A sum of squares for free fermions on a graph of six sites and six bonds

The c are fermion operators, and n = c†c. There are N particles. Enclose the lowest eigenvalue E₀ of
  H = n₂ + n₆ + (c†₁c₂ + c†₂c₃ + c†₃c₄ − c†₃c₅ + 2c†₄c₅ + c†₅c₆ + h.c.); N = 4

Bounds are rounded outwards (lower ones down, upper ones up). Unless stated otherwise, percentages come from the rounded numbers as printed.

The aim is to write the energy as a constant plus squares A†A, whose means cannot be negative. H is unchanged by complex conjugation. Average the ground state over the group that this generates, and write ≃ between operators that then have equal means. Then H ≃ n₂ + n₆ + 2c†₁c₂ + 2c†₂c₃ + 2c†₃c₄ − 2c†₃c₅ + 4c†₄c₅ + 2c†₅c₆. Take
  A₁ = 4c₄ + 4c₅ + 3c₆
    A₁†A₁ = 16n₄ + 16n₅ + 9n₆ + (16c†₄c₅ + 12c†₄c₆ + 12c†₅c₆ + h.c.) ≃ 16n₄ + 16n₅ + 9n₆ + 32c†₄c₅ + 24c†₄c₆ + 24c†₅c₆
  A₂ = 2c₁ + 4c₂ + 3c₃ + c₄ − c₅
    A₂†A₂ = 4n₁ + 16n₂ + 9n₃ + n₄ + n₅ + (8c†₁c₂ + 6c†₁c₃ + 2c†₁c₄ − 2c†₁c₅ + 12c†₂c₃ + 4c†₂c₄ − 4c†₂c₅ + 3c†₃c₄ − 3c†₃c₅ − c†₄c₅ + h.c.) ≃ 4n₁ + 16n₂ + 9n₃ + n₄ + n₅ + 16c†₁c₂ + 12c†₁c₃ + 4c†₁c₄ − 4c†₁c₅ + 24c†₂c₃ + 8c†₂c₄ − 8c†₂c₅ + 6c†₃c₄ − 6c†₃c₅ − 2c†₄c₅
  A₃ = c†₂ − 4c†₃ + 3c†₄ − 3c†₅
    A₃†A₃ = 35 − n₂ − 16n₃ − 9n₄ − 9n₅ + (4c†₂c₃ − 3c†₂c₄ + 3c†₂c₅ + 12c†₃c₄ − 12c†₃c₅ + 9c†₄c₅ + h.c.) ≃ 35 − n₂ − 16n₃ − 9n₄ − 9n₅ + 8c†₂c₃ − 6c†₂c₄ + 6c†₂c₅ + 24c†₃c₄ − 24c†₃c₅ + 18c†₄c₅
  A₄ = 2c†₄ − 2c†₅ + c†₆
    A₄†A₄ = 9 − 4n₄ − 4n₅ − n₆ + (4c†₄c₅ − 2c†₄c₆ + 2c†₅c₆ + h.c.) ≃ 9 − 4n₄ − 4n₅ − n₆ + 8c†₄c₅ − 4c†₄c₆ + 4c†₅c₆
  A₅ = 10c†₁ − 8c†₂ + 3c†₃ + c†₄ − c†₅
    A₅†A₅ = 175 − 100n₁ − 64n₂ − 9n₃ − n₄ − n₅ + (80c†₁c₂ − 30c†₁c₃ − 10c†₁c₄ + 10c†₁c₅ + 24c†₂c₃ + 8c†₂c₄ − 8c†₂c₅ − 3c†₃c₄ + 3c†₃c₅ + c†₄c₅ + h.c.) ≃ 175 − 100n₁ − 64n₂ − 9n₃ − n₄ − n₅ + 160c†₁c₂ − 60c†₁c₃ − 20c†₁c₄ + 20c†₁c₅ + 48c†₂c₃ + 16c†₂c₄ − 16c†₂c₅ − 6c†₃c₄ + 6c†₃c₅ + 2c†₄c₅
  (Σn − 4) = −4 + n₁ + n₂ + n₃ + n₄ + n₅ + n₆, whose mean is 0
Let W = 4A₁†A₁ + 5A₂†A₂ + 9A₃†A₃ + 24A₄†A₄ + A₅†A₅ + 109(Σn − 4), and compare it with the energy term by term:
operator | coefficient in W | in 120H
c†₁c₂ | 5·16 + 160 = 240 | 240
c†₂c₃ | 5·24 + 9·8 + 48 = 240 | 240
c†₃c₄ | 5·6 + 9·24 − 6 = 240 | 240
c†₃c₅ | 5·(−6) + 9·(−24) + 6 = −240 | −240
c†₄c₅ | 4·32 + 5·(−2) + 9·18 + 24·8 + 2 = 474 | 480
c†₅c₆ | 4·24 + 24·4 = 192 | 240
n₂ | 5·16 + 9·(−1) − 64 + 109 = 116 | 120
n₆ | 4·9 + 24·(−1) + 109 = 121 | 120
n₄ | 4·16 + 5 + 9·(−9) + 24·(−4) − 1 + 109 = 0 | 0
c†₄c₆ | 4·24 + 24·(−4) = 0 | 0
n₅ | 4·16 + 5 + 9·(−9) + 24·(−4) − 1 + 109 = 0 | 0
n₁ | 5·4 − 100 + 109 = 29 | 0
c†₁c₃ | 5·12 − 60 = 0 | 0
c†₁c₄ | 5·4 − 20 = 0 | 0
c†₁c₅ | 5·(−4) + 20 = 0 | 0
c†₂c₄ | 5·8 + 9·(−6) + 16 = 2 | 0
c†₂c₅ | 5·(−8) + 9·6 − 16 = −2 | 0
n₃ | 5·9 + 9·(−16) − 9 + 109 = 1 | 0
1 | 9·35 + 24·9 + 175 + 109·(−4) = 270 | 0
So 120H ≃ W − 270 − 29n₁ + 4n₂ − n₃ − n₆ − 2c†₂c₄ + 2c†₂c₅ + 6c†₄c₅ + 48c†₅c₆. As ⟨W⟩ ≥ 0 and products of n's have means in [0, 1] and the other terms in [−½, ½], E₀ ≥ (−270 − 29 − 1 − 1 − 1 − 1 − 3 − 24)/120 = −11/4 = −2.75.

For an upper bound, take the state (unnormalized; a ket lists its sites' occupations, and its own creation operators stand in the order of those sites):
  |111010⟩ − 2|111001⟩ − 3|110110⟩ + 4|110101⟩ − 3|110011⟩ + 4|101110⟩ − 6|101101⟩ + 5|101011⟩ − 2|011110⟩ + 3|011101⟩ − 2|011011⟩ on sites 1, 2, 3, 4, 5 and 6, with ⟨c†₁c₂⟩ = −36/133, ⟨c†₂c₃⟩ = −51/133, ⟨c†₃c₄⟩ = −11/133, ⟨c†₃c₅⟩ = 6/133, ⟨c†₄c₅⟩ = −48/133, ⟨c†₅c₆⟩ = −44/133, ⟨n₂⟩ = 8/19, ⟨n₆⟩ = 103/133
This gives 2·(−36/133) + 2·(−51/133) + 2·(−11/133) − 2·(6/133) + 4·(−48/133) + 2·(−44/133) = −488/133 from the hopping and 8/19 + 103/133 = 159/133 from the site terms. So ⟨H⟩ = −47/19 ≤ −2.4736.

Hence −2.75 ≤ E₀ ≤ −2.4736, a gap of 7.5% of the energy that the trial state gains by hopping (3.669). Numerically (uncertified) E₀ ≈ −2.4992, so the lower bound has 91% of the slack. Of the unrounded lower bound's slack in the ground state, in shares rounded to add up, the squares in turn hold 5%, 9%, 7%, 20%, 2%, and the leftover terms 57%.